The magnetization curve of the spin-1 XXZ ladder with unequal legs

Each cell n ∈ ℤ has spins aₙ and bₙ of length 1 (ħ = 1), and

H = H₀ − h Sᶻ_total, with H₀ = Σₙ [aˣₙaˣₙ₊₁ + aʸₙaʸₙ₊₁ + 3 aᶻₙaᶻₙ₊₁ + 0.75 (bˣₙbˣₙ₊₁ + bʸₙbʸₙ₊₁) + 2.25 bᶻₙbᶻₙ₊₁ + 2 (aˣₙbˣₙ + aʸₙbʸₙ) + 6 aᶻₙbᶻₙ].

Bound M, the ground state's Sᶻ per cell, for h ≥ 0.

Bounds on energies, M and h are rounded outwards (lower ones down, upper ones up). Widths come from the printed bounds.

Let e(h) be the ground-state energy per cell. At h = 9, the translates of

K = aˣ₁aˣ₂ + aʸ₁aʸ₂ + 3 aᶻ₁aᶻ₂ + 0.75 (bˣ₁bˣ₂ + bʸ₁bʸ₂) + 2.25 bᶻ₁bᶻ₂ + aˣ₁bˣ₁ + aʸ₁bʸ₁ + aˣ₂bˣ₂ + aʸ₂bʸ₂ + 3 aᶻ₁bᶻ₁ + 3 aᶻ₂bᶻ₂ − 4.5 aᶻ₁ − 4.5 aᶻ₂ − 4.5 bᶻ₁ − 4.5 bᶻ₂

add up to H. The lowest sectors of K begin at −11.7202 for total Sᶻ = 0 (19 states), −11.545 for 1 (16), −11.287 for 2 (10) and −9.868 for 3 (4). So e(9) ≥ −11.721.

Below, L ≤ e comes in the same way from clusters of up to six spins, with the best added operator that cancels between translates. These are separate certificates, which are not printed, and L(9) = −11.577 improves on the bound from K. A matrix-product state with ⟨H₀⟩ ≤ ε and magnetization m (both rounded safely) gives e ≤ U = ε − hm, rounded up. Reversing all spins shows that M ≥ 0 for h > 0. A ground state at h is a trial state at h′, so (h′ − h)M ≤ U(h) − L(h′), and the best h′ on each side gives the last column. A cluster certificate proves M = 2 for h > 15.237.

h | ε | m | U | L | proved M
0 | −11.5752 | 0 | −11.5752 | −11.5769 | within ±0.00020
1.5 | −11.5752 | 0 | −11.5752 | −11.5769 | 0 to 0.00024
3 | −11.5752 | 0 | −11.5752 | −11.5769 | 0 to 0.00030
4.5 | −11.5752 | 0 | −11.5752 | −11.5769 | 0 to 0.00040
6 | −11.5752 | 0 | −11.5752 | −11.5769 | 0 to 0.00060
7.5 | −11.5752 | 0 | −11.5752 | −11.577 | 0 to 0.0012
9 | −11.5752 | 0 | −11.5752 | −11.577 | 0 to 0.50
10.5 | −0.9544 | 1.0702 | −12.1915 | −12.312 | 0.40 to 1.32
12 | 2.1794 | 1.3493 | −14.0122 | −14.159 | 1.13 to 1.55
13.5 | 5.1938 | 1.5862 | −16.2199 | −16.33 | 1.37 to 1.74
15 | 8.958 | 1.8488 | −18.774 | −18.829 | 1.62 to 1.99
16.5 | 11.25 | 2 | −21.75 | −21.75 | 2

The trial energy −11.5752 exceeds L(9) by at most 0.0018, so M ≤ 0.0018/(9 − h) below 9. For 0 < h ≤ 6.75, this keeps M within 0 to 0.00080. The trial state at h = 0 has, averaged over n, ⟨aˣₙaˣₙ₊₁ + aʸₙaʸₙ₊₁⟩ = −0.101, ⟨aᶻₙaᶻₙ₊₁⟩ = −0.962, ⟨bˣₙbˣₙ₊₁ + bʸₙbʸₙ₊₁⟩ = −0.086, ⟨bᶻₙbᶻₙ₊₁⟩ = −0.964, ⟨aˣₙbˣₙ + aʸₙbʸₙ⟩ = −0.248 and ⟨aᶻₙbᶻₙ⟩ = −0.976.

At h = 4.5, the rows 0 and 9 give (−11.5769 + 11.5752)/4.5 ≤ M ≤ (−11.5752 + 11.577)/4.5. That interval depends on the cluster (a run of sites in the order a₁, b₁, a₂, …) as follows.

best of up to three clusters of each length, by the sum of both L | L(0) | L(9) | M(4.5) | width, as a part of saturation | time
a₁…b₂ | −11.721 | −11.721 | 0 to 0.033 | 1.7% | 0.2 s
a₁…a₃ | −11.5834 | −11.615 | 0 to 0.0089 | 0.45% | 0.6 s
first table (up to 6 spins) | −11.5769 | −11.577 | 0 to 0.00040 | 0.020% | 4 s

The rounded table can't prove an exactly flat plateau, but it limits how wide one can be. A state of magnetization M has ⟨H₀⟩ ≥ L + hM for every row of the first table. To be a ground state it must lie at or below every trial energy, which is possible only between the fields listed here for chosen values of M.

M | ⟨H₀⟩ ≥ | lowest h | highest h
0 | −11.5769 | 0 | (−0.9544 + 11.5769)/1.0702 ≤ 9.93
1 | −1.812 | (−1.812 + 11.5752)/1 ≥ 9.76 | (2.1794 + 1.812)/(1.3493 − 1) ≤ 11.43